Li²⁺ in a 120° wedge of a ball with a harmonic potential: local-energy bounds

In atomic units, H = −½∇² − 3/r + ½r² acts in the 3D continuum region r < 1, 0 < φ < 2π/3, with ψ = 0 at r = 1 and ψ = 0 on the flat part of the boundary. The wave function is regular at r = 0. Bound E, the lowest level with the angular factor (sin θ)^(3/2) sin(3φ/2), from both sides. Levels are counted within that sector.

Bounds, including intermediate ones, are rounded outwards (lower ones down, upper ones up). Gaps and shortfalls come from the printed numbers.

The term ½r² is at least 0. Removing the wall at r = 1 lowers every level, to the Coulomb level n = 3/2 + 1 = 5/2, so E ≥ −3²/(2·2.5²) = −0.7200. A share 0.23 of the kinetic energy holds −3/r above its level n = 5/2, −0.72/0.23. The other 0.77 sees the empty cavity, whose lowest level exceeds 13.18, so E ≥ 0.77·13.18 − 0.72/0.23 ≥ 7.018. The tangent 3/r ≤ (7/8)/r² + 18/7 turns the empty cavity's Bessel order 2 into 3/2. That function's first positive zero exceeds 4.493, so E ≥ 4.493²/2 − 18/7 ≥ 7.522.

The angular factor is an eigenfunction of the angular Laplacian with eigenvalue −15/4. Put r = x and write the radial function as r^(3/2) f(x). On 0 < x < 1,
  Hf = [−x f″ − 5f′ − (6 − x³)f]/(2x).
The boundary condition is f(1) = 0. If f > 0 inside, E lies between the extremes of the local energy e = Hf/f (Barta). For e to stay finite, f needs f′(0) = −(6/5)f(0) (the cusp) and f″(1) = −5f′(1).

Degree 3 allows:
  f = (1 − x)(5 − x − 2x²) = 5 − 6x − x² + 2x³,
  f′ = −6 − 2x + 6x²,
  f″ = −2 + 12x,
  2x·Hf = 48x − 36x² − 7x³ − 6x⁴ − x⁵ + 2x⁶,
  e = (48 + 12x + 5x² − x³ − 2x⁴)/(10 − 2x − 4x²).
Expand both polynomials in x^j(1 − x)^(4 − j):
j | numerator | denominator | ratio
0 | 48 | 10 | 4.8
1 | 204 | 38 | 5.4
2 | 329 | 50 | 6.6
3 | 237 | 26 | 9.1
4 | 62 | 4 | 15.5
The denominators are positive, so f has no other zero and e is a weighted mean of the ratios. Rows 0 and 4 prove 4.8 ≤ E ≤ 15.5.

Degree 8 does better:
  f = (1 − x)(335 − 67x − 318x² + 64x³ + 132x⁴ − 33x⁵ − 27x⁶ + 10x⁷) = 335 − 402x − 251x² + 382x³ + 68x⁴ − 165x⁵ + 6x⁶ + 37x⁷ − 10x⁸,
  f′ = −402 − 502x + 1146x² + 272x³ − 825x⁴ + 36x⁵ + 259x⁶ − 80x⁷,
  f″ = −502 + 2292x + 816x² − 3300x³ + 180x⁴ + 1554x⁵ − 560x⁶,
  2x·Hf = 5424x − 6516x² − 4133x³ + 6615x⁴ + 379x⁵ − 2503x⁶ + 806x⁷ − 105x⁸ + 6x⁹ + 37x¹⁰ − 10x¹¹,
  e = (5424 − 1092x − 5225x² + 1390x³ + 1769x⁴ − 734x⁵ + 72x⁶ − 33x⁷ − 27x⁸ + 10x⁹)/(670 − 134x − 636x² + 128x³ + 264x⁴ − 66x⁵ − 54x⁶ + 20x⁷).
Expand both polynomials in x^j(1 − x)^(9 − j):
j | numerator | denominator | ratio
0 | 5424 | 670 | 8.09552
1 | 47724 | 5896 | 8.09430
2 | 181303 | 22412 | 8.08955
3 | 389855 | 48204 | 8.08761
4 | 522656 | 64592 | 8.09165
5 | 453070 | 55954 | 8.09719
6 | 254215 | 31398 | 8.09653
7 | 89282 | 11034 | 8.09154
8 | 17877 | 2208 | 8.09647
9 | 1554 | 192 | 8.09375
Rows 3 and 5, rounded outwards, prove 8.08760 ≤ E ≤ 8.09719. Subdivision sharpens that to 8.09099 ≤ E ≤ 8.09553, with e least near x = 0.31.

The next level in the sector is Δ ≈ 20.9 higher. Polynomials fitted to flatten e about a numerical solution's energy, checked exactly, give:
degree | lower | upper | gap/Δ | seconds
5 | 7.87 | 8.32 | 0.022 | 0.008
7 | 8.0885 | 8.0984 | 4.7e-4 | 0.01
9 | 8.09343 | 8.09357 | 6.7e-6 | 0.02
11 | 8.0934983 | 8.0934995 | 5.7e-8 | 0.02

At E ≈ 8.0935 the eigenfunction's series begins 1 − 1.2x − 0.749x² + 1.14x³ + 0.197x⁴ − 0.463x⁵, and f/335 begins 1 − 1.2x − 0.749x² + 1.14x³ + 0.203x⁴ − 0.493x⁵. The printed f of degree 8 has ⟨r⟩ ≈ 0.5994, against 0.5994 for the eigenfunction (both uncertified). Its bounds are 2.2e-4 Δ apart, while its mean energy is only 3.1e-9 Δ above E (from unrounded values). The comparison bounds fall short of the best upper bound by 0.42 Δ (free atom), 0.051 Δ (shared kinetic energy) and 0.027 Δ (inverse-square tangent).

Local-energy bounds on the same level with ∂ψ/∂r = −σψ at r = 1:
σ | lower | upper
0 | 0.194 | 0.195
1 | 1.766 | 1.767
10 | 6.230 | 6.231
∞ (ψ = 0) | 8.093 | 8.094